Densest packings on the fluorite lattice that avoid given separations

The infinite fluorite lattice has sites (0,0,0) of type A and (1,1,−1), (1,1,1) of type B, repeated with periods (2,2,0), (2,0,2) and (0,2,2), with metric R² = x² + y² + z². Each site has an occupation n = 0 or 1. Pairs fall into symmetry classes, and no two particles may form a pair of an excluded class.

class | R² | example | pairs per site
1 | 3 | (0,0,0) to (1,1,1), A–B | 8/3
2 | 4 | (−1,1,1) to (1,1,1), B–B | 2
3 | 8 | (−1,−1,1) to (1,1,1), B–B | 4
3′ | 8 | (0,0,0) to (2,2,0), A–A | 2
4 | 11 | (0,0,0) to (3,1,1), A–B | 8
5 | 12 | (1,−1,−1) to (3,1,1), B–B, no site at its midpoint | 4/3
5′ | 12 | (−1,−1,−1) to (1,1,1), B–B, a site at its midpoint | 4/3
6 | 16 | (−3,1,1) to (1,1,1), B–B | 2

Bound the greatest density θ of this hard-core gas, over all configurations, when the excluded classes are {1, 2, 3, 3′, 4}, {1, 2, 3, 3′, 4, 5}, {1, 2, 3, 3′, 4, 5, 5′} or {1, 2, 3, 3′, 4, 5, 5′, 6}.

An inequality that holds in every state of a small cluster can be averaged over all the cluster's symmetry images. That makes it a linear constraint on θ = ⟨n⟩ in any configuration, periodic or not. Below, a, b, c, … are the values on a cluster's sites, in order, and brackets give the classes of their pairs. In terms of the densities on each type of site, θ = (θ_A + 2θ_B)/3.

Excluding {1, 2, 3, 3′, 4}.
On the pair a (−1,1,1), b (1,1,1) [types BB; excluded], ⟨(1−a)(1−b)⟩ = 1 − 2θ_B ≥ 0. Hence θ ≤ 2/3.
On (0,0,0), (2,2,0) [types AA; excluded], ⟨(1−a)(1−b)⟩ = 1 − 2θ_A ≥ 0. With the constraints so far, θ ≤ 1/2.
On the 6-site cluster a (−1,1,−1), b (1,1,−1), c (0,0,0), d (2,2,0), e (−1,1,1), f (1,1,1) [types BBAABB; all pairs excluded], only one particle fits, so 1 − 2θ_A − 4θ_B ≥ 0. With the constraints so far, θ ≤ 1/6.
With particles only at (1,1,1), (3,3,3), with periods (4,0,0), (0,4,0), (0,0,4) (12-site cell, space group Pn-3m), θ = 1/6 is attained.

Excluding {1, 2, 3, 3′, 4, 5}.
On a (0,−2,−2), b (2,0,−2), c (0,2,−2), d (1,−1,−1), e (3,−1,−1), f (1,1,−1), g (3,1,−1), k (2,−2,0), l (0,0,0), m (2,2,0), o (1,−1,1), p (3,−1,1), r (1,1,1), s (3,1,1), t (0,−2,2), u (2,0,2), v (0,2,2) [types AAABBBBAAABBBBAAA], add these lines, whose means follow the arrows:
  2(a + c + t + v) − 8(b + k + l + m + u) → −32θ_A
  −8(d + e + f + g + o + p + r + s) → −64θ_B
  8(bu + km) − 4(ac + at + cv + tv) → 0, in a further class 6′, with R² = 16
  ag + ap + ce + cs + et + gv + pv + st − 2(ar + co + dv + ft) → 0, in a further class 7, with R² = 19
Over 75 allowed states the least sum is −8, so 1 − 4θ_A − 8θ_B ≥ 0. With the constraints so far, θ ≤ 1/12.
With particles only at (1,1,1), with periods (4,0,0), (0,4,0), (0,0,4) (12-site cell, space group P-43m), θ = 1/12 is attained.

Excluding {1, 2, 3, 3′, 4, 5, 5′}. The bound θ ≤ 1/12 still holds.
With the same packing, θ = 1/12 is attained.

Excluding {1, 2, 3, 3′, 4, 5, 5′, 6}. The bound θ ≤ 1/12 still holds.
With particles only at (0,0,0), with periods (4,0,0), (0,4,0), (0,0,4) (12-site cell, space group Pm-3m), θ = 1/12 is attained.

excluded classes | sites in the largest cluster that the bound uses | upper bound | packing's density | gap relative to that density
{1, 2, 3, 3′, 4} | 6 | 1/6 | 1/6 | 0
{1, 2, 3, 3′, 4, 5} | 17 | 1/12 | 1/12 | 0
{1, 2, 3, 3′, 4, 5, 5′} | 17 | 1/12 | 1/12 | 0
{1, 2, 3, 3′, 4, 5, 5′, 6} | 17 | 1/12 | 1/12 | 0